Bounds on the magnetization of the extended Hubbard model on the zigzag ladder at n = 1

Spin-½ electrons move on an infinite one-dimensional lattice. The bonds are of two types:
  α (first neighbours): j–(j+1), with t = 1
  β (second neighbours): j–(j+2), with t = −1
Each site has four bonds.

  H = Σ_bonds [−t T_ij + V q_i q_j] + Σ_sites (U/2) q_i²,

with T_ij = Σ_σ (c†_iσ c_jσ + h.c.) and q_i = n_i − 1. Here V = 1.5 and U = 8. There is n = 1 electron per site. Let m be twice the total Sᶻ per site, and e(m) the lowest energy per site at that m. How large can m be in a ground state, with and without a field term −b m?

Bounds are rounded outwards (lower ones down, upper ones up), and the lines' intercepts down. Percentages come from the printed numbers, and the percentage of saturation is rounded up.

Lower bounds come from Anderson's argument. In a symmetry-averaged state equivalent terms have equal means, so one cell of H − μ Σ q_i − 2bSᶻ has the same mean as any cluster operator h with the same total coefficient for each type of term. That mean is at least the lowest level of h over all particle numbers. The coefficients are optimized on the sites 0 1 2 3, and then on 0 1 2 3 4 5 6, there with T_ij and S_i·S_j allowed on further pairs (S_i the spin at i), in 3 s a point. Upper bounds are from matrix-product states of bond dimension up to 56. The gap between the two is given relative to the energy 0.513 that the lowest trial state gains over uncorrelated sites, filled at random so as to minimize just the on-site terms. These have energy 0.

At m = 1/5, with sites numbered from 1 as listed, the coefficients on four sites, at μ = 0 and b = 0.808, round to
  h = −0.588(T_12 + T_34)/2 − 0.412 T_23 + (T_13 + T_24)/2 + 1.238(q_1² + q_4²)/2 + 2.762(q_2² + q_3²)/2 + 0.764(q_1 q_2 + q_3 q_4)/2 + 0.736 q_2 q_3 + 1.5(q_1 q_3 + q_2 q_4)/2 + 0.017(q_1 + q_4)/2 − 0.017(q_2 + q_3)/2 − 0.811(Sᶻ_1 + Sᶻ_4)/2 − 0.805(Sᶻ_2 + Sᶻ_3)/2.
With 0, 1, 2, … electrons the lowest levels are about 7.00, 3.11, 0.32, −0.67, −1.217, −0.90, 0.25, 2.86, 7.00. The proved minimum gives e ≥ −1.2172 + 0.808 × 0.2 ≥ −1.056.

At m = 2/3, the coefficients on four sites, at μ = 0 and b = 1.55, round to
  h = −0.5(T_12 + T_34)/2 − 0.5 T_23 + (T_13 + T_24)/2 + 0.9(q_1² + q_4²)/2 + 3.1(q_2² + q_3²)/2 + 0.87(q_1 q_2 + q_3 q_4)/2 + 0.63 q_2 q_3 + 1.5(q_1 q_3 + q_2 q_4)/2 + 0.17(q_1 + q_4)/2 − 0.17(q_2 + q_3)/2 − 1.33(Sᶻ_1 + Sᶻ_4)/2 − 1.77(Sᶻ_2 + Sᶻ_3)/2.
The levels are about 7.00, 2.58, −0.51, −1.28, −1.550, −1.14, −0.13, 2.54, 7.00. The proved minimum gives e ≥ −1.5504 + 1.55 × 2/3 ≥ −0.518. A separate certificate, not shown, has less rounded coefficients, and its own minimum over all particle numbers gives −0.516.

The table's other lower bounds, including all those on 7 sites, come from separate certificates that are not shown. Unless stated otherwise, what follows uses the better lower bound in each row. Full polarization is m = 1. Each certificate holds at every m, as a line of slope b below e(m).
m | lower bound, 4 sites | lower bound, 7 sites | upper bound | gap | the better bound's line
0 | −1.179 | −0.614 | −0.513 | 20% | −0.614
1/5 | −1.056 | −0.592 | −0.493 | 19% | −0.642 + 0.248m
1/3 | −0.937 | −0.557 | −0.462 | 19% | −0.652 + 0.285m
1/2 | −0.774 | −0.480 | −0.400 | 16% | −0.841 + 0.722m
3/5 | −0.619 | −0.402 | −0.345 | 11% | −0.905 + 0.838m
2/3 | −0.516 | −0.344 | −0.297 | 9.2% | −0.947 + 0.904m
The fully polarized state is a single product state, with e(1) = 0 exactly.

Without a field, no line may lie above a trial energy at the ground state's m. Here the state with m = 0 reaches −0.513, so m ≤ (−0.513 + 0.841)/0.722 ≤ 0.46. That is 46% of saturation at most. By convexity and spin reversal e(0) is the minimum, so full polarization costs at least 0.000 + 0.513 = 0.513 and at most 0.000 + 0.614 = 0.614 per site. To beat the state with m = 2/3, saturation needs b ≥ (0.000 + 0.297)/(1/3) ≥ 0.891.

In a field, m minimizes e − bm. A line a + sm and a trial value Φ of e − bm then require a + (s − b)m ≤ Φ.
  At b = 0.2 the state with m = 1/5 reaches −0.533, so m ≤ (−0.533 + 0.905)/(0.838 − 0.2) ≤ 0.59.
  At b = 0.4 the state with m = 1/2 reaches −0.600, so m ≤ (−0.600 + 0.947)/(0.904 − 0.4) ≤ 0.69.
  At b = 0.5 the state with m = 1/2 reaches −0.650, so m ≥ (−0.650 + 0.614)/(0 − 0.5) ≥ 0.07 and m ≤ (−0.650 + 0.947)/(0.904 − 0.5) ≤ 0.74.
  At b = 0.7 the state with m = 3/5 reaches −0.765, so m ≥ (−0.765 + 0.652)/(0.285 − 0.7) ≥ 0.27 and m ≤ (−0.765 + 0.947)/(0.904 − 0.7) ≤ 0.90.

Convexity also brackets the field that holds a given m between chords (lower limits under 0.01 are left out):
  m = 1/5: b ≤ (−0.345 + 0.592)/0.4 ≤ 0.62
  m = 1/3: b ≤ (−0.297 + 0.557)/(1/3) ≤ 0.78
  m = 1/2: b ≥ (−0.480 + 0.513)/0.5 ≥ 0.06 and b ≤ (0.000 + 0.480)/0.5 ≤ 0.96
  m = 3/5: b ≥ (−0.402 + 0.493)/0.4 ≥ 0.22 and b ≤ (0.000 + 0.402)/0.4 ≤ 1.01
  m = 2/3: b ≥ (−0.344 + 0.462)/(1/3) ≥ 0.35 and b ≤ (0.000 + 0.344)/(1/3) ≤ 1.04